Weighted clusters for the spin-1/2 Heisenberg model on the trellis lattice with the diagonals of its squares, J = (1, 1, 1, 1)

Spins 1/2 sit on the infinite trellis lattice with the diagonals of its squares. Its 2D cell has two sites (A1, A2), and A1(1,0) is A1 shifted by (1,0) cells. Each cell's seven bonds form four symmetry classes:
class 1, J₁ = 1: A1–A1(1,0), A2–A2(1,0) (making chains)
class 2, J₂ = 1: A1–A2(0,−1), A1–A2(1,−1) (making chains)
class 3, J₃ = 1: A1–A2 (making dimers)
class 4, J₄ = 1: A1–A2(1,0), A1–A2(−1,0) (diagonals, making chains)
H = Σ J Sᵢ·Sⱼ counts each bond once, with ħ = 1. Bound the ground-state energy per site, e.

Bounds are rounded outwards (lower ones down, upper ones up). Unless stated otherwise, gaps and percentages come from the printed numbers.

Let c₁, c₂, c₃, c₄ be the means of ⟨S·S⟩ over each class. Then e = c₁ + c₂ + 0.5 c₃ + c₄. Adding angular momenta shows 2c₄ ≥ −1 on a two-arm star (A1, A2(1,0), A2(−1,0)), c₁ + 2c₂ ≥ −3/4 on a triangle (A1, A1(−1,0), A2(0,−1)) and c₁ + c₃ + c₄ ≥ −3/4 on a triangle (A1, A2, A2(1,0)). Multiplying by 0.25, 0.5 and 0.5 and summing gives e ≥ −1.0000.

Any state bounds e from above. These repeat a unit along the given cell vectors, perhaps with commuting or disjoint gates on top, so that interval arithmetic can evaluate them on the infinite lattice.
optimized unit | repeated by | e ≤
22 unentangled spins | (5,1) (1,−2) | −0.3903
22 spins with 77 commuting gates exp(−iθSᶻSᶻ), one a bond, in local axes | (5,1) (1,−2) | −0.5341
one 16-site cluster | (3,1) (2,−2) | −0.5147
one 16-site cluster joined by three 4-site gates | (3,1) (2,−2) | −0.5478

For Anderson's cluster bound, spread one cell's total couplings, 2 for c₁, 2 for c₂, 1 for c₃ and 2 for c₄, over the matching terms in a cluster, to make an operator W. Averaged over its symmetry copies, ⟨W⟩ = 2e in the ground state, so e ≥ λ/2 for its lowest eigenvalue λ. The weights can be tuned, and other terms added with weights that cancel over equivalent places, since neither changes that average. These are six of 49 clusters tried with tuned weights, each the best trade-off of bound and simplicity in its size range, except III, picked as a weaker contrast:
I, a triangle with three of its ten neighbours: A1, A2, A2(1,0), A1(1,0), A1(0,1), A2(−1,0)
II, A1 with its seven neighbours: A1, A2, A1(1,0), A1(−1,0), A2(1,0), A2(−1,0), A2(0,−1), A2(1,−1)
III, a tetrahedron with two of its ten neighbours and two further sites: A1, A2, A1(1,0), A2(1,0), A1(0,1), A2(1,−1), A2(0,1), A1(1,−1)
IV, a class-3 bond with its eight neighbours: A1, A2, A1(1,0), A1(−1,0), A2(1,0), A2(−1,0), A1(0,1), A2(0,−1), A1(−1,1), A2(1,−1)
V, a tetrahedron with nine of its ten neighbours: A1, A2, A1(1,0), A2(1,0), A1(0,1), A1(−1,0), A2(−1,0), A1(−1,1), A2(1,−1), A1(2,0), A2(2,0), A1(1,1), A2(0,−1)
VI, a tetrahedron with its ten neighbours and two further sites: A1, A2, A1(1,0), A2(1,0), A1(0,1), A2(1,−1), A2(0,1), A1(1,−1), A2(0,−1), A1(1,1), A1(−1,1), A2(2,−1), A1(−1,0), A2(−1,0), A1(2,0), A2(2,0)

The table has certified lower bounds on e, with the number of free weights in brackets. The gap is from a row's best bound to the best trial state's energy, relative to that energy's magnitude, 0.5478.
cluster | sites | bonds by class | equal weights | tuned weights | added pair terms | added four-site terms | gap | seconds
I | 6 | 3+2+2+3 | −1.0190 | −0.8434 (6) | −0.8426 (7) | −0.8422 (14) | 54% | 0.1
II | 8 | 5+4+3+4 | −0.8340 | −0.6952 (5) | −0.6806 (7) | −0.6767 (21) | 24% | 0.2
III | 8 | 2+4+4+2 | −1.1460 | −0.9487 (1) | −0.8879 (2) | none free | 62% | 0.2
IV | 10 | 6+8+3+4 | −0.7998 | −0.6778 (3) | −0.6720 (4) | −0.6712 (14) | 23% | 0.5
V | 13 | 9+10+4+6 | −0.7862 | −0.6699 (25) | −0.6595 (62) | not run | 20% | 13
VI | 16 | 10+12+6+10 | −0.7637 | −0.6642 (8) | −0.6548 (16) | not run | 20% | 29
On VI, tuned weights close 46% of the gap from −0.7637 and added pair terms 4.4%. The 6 sites of I beat the 8 of III by 0.0457.

Number the sites of VI from 1 to 16. Each row's terms share its weight evenly.
for | terms | equal weight | mean in a ground state of that W | tuned weight
c₁ | 1–3, 2–4 | 0.4 | −0.270 | 0.89
c₁ | 1–13, 2–14, 3–15, 4–16 | 0.8 | −0.401 | 0.9
c₁ | 5–10, 5–11, 6–9, 6–12 | 0.8 | −0.471 | 0.21
c₂ | 1–6, 2–5, 3–6, 4–5 | 2/3 | −0.063 | 0.94
c₂ | 1–9, 2–11, 3–12, 4–10 | 2/3 | 0.009 | 0.73
c₂ | 9–13, 10–16, 11–14, 12–15 | 2/3 | −0.121 | 0.33
c₃ | 1–2, 3–4 | 1/3 | 0.241 | 0.84
c₃ | 5–7, 6–8 | 1/3 | 0.237 | −0.01
c₃ | 13–14, 15–16 | 1/3 | 0.203 | 0.17
c₄ | 1–4, 2–3 | 0.4 | −0.270 | 0.96
c₄ | 1–14, 2–13, 3–16, 4–15 | 0.8 | −0.422 | 0.99
c₄ | 7–10, 7–11, 8–9, 8–12 | 0.8 | −0.483 | 0.05
Equal weights let c₄ be −0.483 on 7–10 but −0.270 on the equivalent 1–4. Tuning gives these two terms the weights 0.013 and 0.48, and both means become −0.382 in a mixture of the tuned W's lowest states. For total Sᶻ = 0, 1, 2, 3, 4, W's lowest levels are −1.3283, −1.3235, −1.2937, −1.2457, −1.1758, and no other sector goes below the least of them. With these rounded weights, interval Cholesky factorization proves W ≥ −1.3284, so e ≥ −0.6642.

That optimum still tells apart operators that the lattice makes equivalent. Added terms equalize the sets (a), (b) and (c) in turn, each the best of up to four tried, using six of the eight further free weights.
set | added terms | mean just before its turn | weight
(a) | S·S on 1–5, 2–6, 3–5, 4–6 | 0.098 | 0.07
(a) | S·S on 1–8, 2–7, 3–8, 4–7 | 0.039 | −0.31
(a) | S·S on 1–11, 2–9, 3–10, 4–12 | 0.034 | 0.04
(a) | S·S on 9–14, 10–15, 11–13, 12–16 | 0.149 | 0.2
(b) | S·S on 1–12, 2–10, 3–9, 4–11 | −0.029 | 0.13
(b) | S·S on 5–14, 5–16, 6–13, 6–15 | −0.061 | −0.13
(c) | S·S on 1–10, 2–12, 3–11, 4–9 | 0.093 | 0.1
(c) | S·S on 5–13, 5–15, 6–14, 6–16 | 0.081 | −0.08
(c) | S·S on 7–14, 7–16, 8–13, 8–15 | 0.083 | −0.02
The twelve earlier weights are now 0.94, 0.91, 0.15, 0.93, 0.84, 0.23, 0.85, −0.11, 0.26, 1.02, 0.99, −0.01. With this rounding, W ≥ −1.3100, so e ≥ −0.6550, a gain of 0.0092. With unrounded weights, the three steps bring 90%, 7% and 3% of the gain. The table's −0.6548 comes from a separate certificate, with all 16 free weights tuned to seven decimals.

The best lower bound is the table's entry for VI with added pair terms, whose certificate isn't printed. So −0.6548 ≤ e ≤ −0.5478, which is 0.1575 to 0.2645 below the unentangled state's −0.3903. Diagonalizing 18 sites with periods (4,−1) (1,2) gives an uncertified −0.6263.
uncertified mean | optimum of cluster VI | best trial state | difference × coefficient in e
c₁ | −0.1641 | 0.1835 | 0.3476
c₂ | −0.1488 | −0.2699 | −0.1211
c₃ | 0.0883 | −0.2625 | −0.1754
c₄ | −0.3860 | −0.3302 | 0.0558
The last column adds up to 0.1069, which differs from cluster VI's gap of 0.1070 owing to rounding.

Retuning cluster V, without added terms, at other values of J₂ gives these bounds, beside its uncertified means:
J₂ | e ≥ | c₁ | c₂ | c₃ | c₄
0.25 | −0.6268 | −0.37 | −0.01 | 0.25 | −0.38
0.5 | −0.6326 | −0.36 | −0.03 | 0.24 | −0.38
0.75 | −0.6444 | −0.33 | −0.06 | 0.22 | −0.38
1.25 | −0.7346 | 0.10 | −0.32 | −0.18 | −0.34
1.5 | −0.8212 | 0.16 | −0.37 | −0.25 | −0.31
2 | −1.0136 | 0.18 | −0.40 | −0.27 | −0.27
Used as a trial state at another J₂, the original ground state has energy e + (c₂)(J₂ − 1), which can't be below that row's bound. Since e ≤ −0.5478, J₂ = 2 gives c₂ ≥ (−1.0136 + 0.5478)/1 ≥ −0.466 and J₂ = 0.25 gives c₂ ≤ (−0.6268 + 0.5478)/(−0.75) ≤ 0.106.